Temple's inequality by Wick ordering in two dimensions

(a) A particle in two dimensions has H = −∇² + V with V = x⁴/10 + x²y²/4 + y⁴/10 + xy/5 + 4y² (ħ²/2m = 1). E₀ is its lowest energy. Enclose E₀ from the mean and variance of H in a Gaussian.
(b) As in (a), with V = x⁴/10 + x²y²/4 + y⁴ + xy/5 + 4y².
(c) As in (a), with V = x⁴/10 + x²y²/4 + 2y⁴ + xy/5 + 4y².

Bounds are rounded outwards (lower ones down, upper ones up), and energy variances are rounded up. Gaps and percentages come from the rounded numbers as printed.

(a) The ground state is unchanged by every reversal of coordinates that keeps V; let E₁ be the next such level. With V₀ = 4x²/9 + 4y²,
  V − V₀ = (1/10)(x² − 20/9)² + y⁴/10 + (1/4)(xy + 2/5)² − 1081/2025
V₀'s first such excited state is the one that grows as x² times its Gaussian, at 2/3 + 2 + 4/3 + 4/3 = 16/3, so E₁ ≥ 16/3 − 1081/2025 > 47/10 = ρ. If E₁ ≥ ρ, then (H − E₀)(H − ρ) ≥ 0, so a state of mean energy η < ρ and variance σ² gives Temple's bounds η − σ²/(ρ − η) ≤ E₀ ≤ η.

If a Gaussian φ² gives x the variance α, the Wick powers :x²: = x² − α, :x³: = x³ − 3αx and :x⁴: = x⁴ − 6αx² + 3α² are orthogonal, with ⟨(:xⁿ:)²⟩ = n!αⁿ. Mixed powers are their products. In them, the constant term of Hφ/φ is η and the rest gives σ².

Take φ = e^(−x²/2 − y²), with variances (1/2, 1/4). Then
  Hφ/φ = x⁴/10 + x²y²/4 + y⁴/10 − x² + xy/5 + 3
    = (1/10):x⁴: + (1/4):x²y²: + (1/10):y⁴: − (51/80):x²: + (1/5):xy: + (11/40):y²: + 21/8
  σ² = (1/10)²(3/2) + (1/4)²(1/16) + (1/10)²(3/32) + (51/80)²(1/2) + (1/5)²(1/8) + (11/40)²(1/8) ≤ 0.238
with 85% of that from :x²:. So η = 21/8 and E₀ ≥ 21/8 − 0.238/(47/10 − 21/8) = 41671/16600 > 2.510.

Take φ = e^(−3x²/8 − y²), with variances (2/3, 1/4). Then
  Hφ/φ = x⁴/10 + x²y²/4 + y⁴/10 − 9x²/16 + xy/5 + 11/4
    = (1/10):x⁴: + (1/4):x²y²: + (1/10):y⁴: − (1/10):x²: + (1/5):xy: + (19/60):y²: + 411/160
  σ² = (1/10)²(128/27) + (1/4)²(1/9) + (1/10)²(3/32) + (1/10)²(8/9) + (1/5)²(1/6) + (19/60)²(1/8) ≤ 0.0834
with 57% of that from :x⁴:. So η = 411/160 and E₀ ≥ 411/160 − 0.0834/(47/10 − 411/160) > 2.529.

So 2.529 ≤ E₀ ≤ 2.569, a gap of 1.6% of the zero-point energy (2.55). Numerically (uncertified) E₀ ≈ 2.5549. On the same scale the lower bounds 2.510 and 2.529 miss it by 1.8% and 1.0%, and the upper bounds 2.625 and 2.569 by 2.7% and 0.55%.

(b) With V₀ = 4x²/9 + 4y²,
  V − V₀ = (1/10)(x² − 20/9)² + y⁴ + (1/4)(xy + 2/5)² − 1081/2025
V₀'s first such excited state is the one that grows as x² times its Gaussian, at 2/3 + 2 + 4/3 + 4/3 = 16/3, so E₁ ≥ 16/3 − 1081/2025 > 47/10 = ρ.

Take φ = e^(−x²/2 − y²), with variances (1/2, 1/4). Then
  Hφ/φ = x⁴/10 + x²y²/4 + y⁴ − x² + xy/5 + 3
    = (1/10):x⁴: + (1/4):x²y²: + :y⁴: − (51/80):x²: + (1/5):xy: + (13/8):y²: + 447/160
  σ² = (1/10)²(3/2) + (1/4)²(1/16) + (3/32) + (51/80)²(1/2) + (1/5)²(1/8) + (13/8)²(1/8) ≤ 0.651
with 51% of that from :y²:. So η = 447/160 and E₀ ≥ 447/160 − 0.651/(47/10 − 447/160) > 2.452.

Take φ = e^(−3x²/8 − 7y²/6), with variances (2/3, 3/14). Then
  Hφ/φ = x⁴/10 + x²y²/4 + y⁴ − 9x²/16 + xy/5 − 13y²/9 + 37/12
    = (1/10):x⁴: + (1/4):x²y²: + :y⁴: − (61/560):x²: + (1/5):xy: + (1/126):y²: + 5303/1960
  σ² = (1/10)²(128/27) + (1/4)²(4/49) + (243/4802) + (61/560)²(8/9) + (1/5)²(1/7) + (1/126)²(9/98) ≤ 0.12
with 42% of that from :y⁴:. So η = 5303/1960 and E₀ ≥ 5303/1960 − 0.12/(47/10 − 5303/1960) > 2.645.

So 2.645 ≤ E₀ ≤ 2.706, a gap of 2.3% of the zero-point energy (2.69). Numerically (uncertified) E₀ ≈ 2.6908. On the same scale the lower bounds 2.452 and 2.645 miss it by 8.9% and 1.7%, and the upper bounds 2.794 and 2.706 by 3.8% and 0.57%.

(c) With V₀ = 4x²/9 + 49y²/9,
  V − V₀ = (1/10)(x² − 20/9)² + 2(y² − 13/36)² + (1/4)(xy + 2/5)² − 4291/5400
V₀'s first such excited state is the one that grows as x² times its Gaussian, at 2/3 + 7/3 + 4/3 + 4/3 = 17/3, so E₁ ≥ 17/3 − 4291/5400 > 24/5 = ρ.

Take φ = e^(−x²/2 − 3y²/2), with variances (1/2, 1/6). Then
  Hφ/φ = x⁴/10 + x²y²/4 + 2y⁴ − x² + xy/5 − 5y² + 4
    = (1/10):x⁴: + (1/4):x²y²: + 2:y⁴: − (79/120):x²: + (1/5):xy: − (23/8):y²: + 703/240
  σ² = (1/10)²(3/2) + (1/4)²(1/36) + 2²(1/54) + (79/120)²(1/2) + (1/5)²(1/12) + (23/8)²(1/18) ≤ 0.771
with 60% of that from :y²:. So η = 703/240 and E₀ ≥ 703/240 − 0.771/(24/5 − 703/240) > 2.517.

Take φ = e^(−3x²/8 − 5y²/4), with variances (2/3, 1/5). Then
  Hφ/φ = x⁴/10 + x²y²/4 + 2y⁴ − 9x²/16 + xy/5 − 9y²/4 + 13/4
    = (1/10):x⁴: + (1/4):x²y²: + 2:y⁴: − (9/80):x²: + (1/5):xy: + (19/60):y²: + 1699/600
  σ² = (1/10)²(128/27) + (1/4)²(16/225) + 2²(24/625) + (9/80)²(8/9) + (1/5)²(2/15) + (19/60)²(2/25) ≤ 0.231
with 66% of that from :y⁴:. So η = 1699/600 and E₀ ≥ 1699/600 − 0.231/(24/5 − 1699/600) > 2.714.

So 2.714 ≤ E₀ ≤ 2.832, a gap of 4.2% of the zero-point energy (2.81). Numerically (uncertified) E₀ ≈ 2.8127. On the same scale the lower bounds 2.517 and 2.714 miss it by 11% and 3.5%, and the upper bounds 2.930 and 2.832 by 4.2% and 0.69%.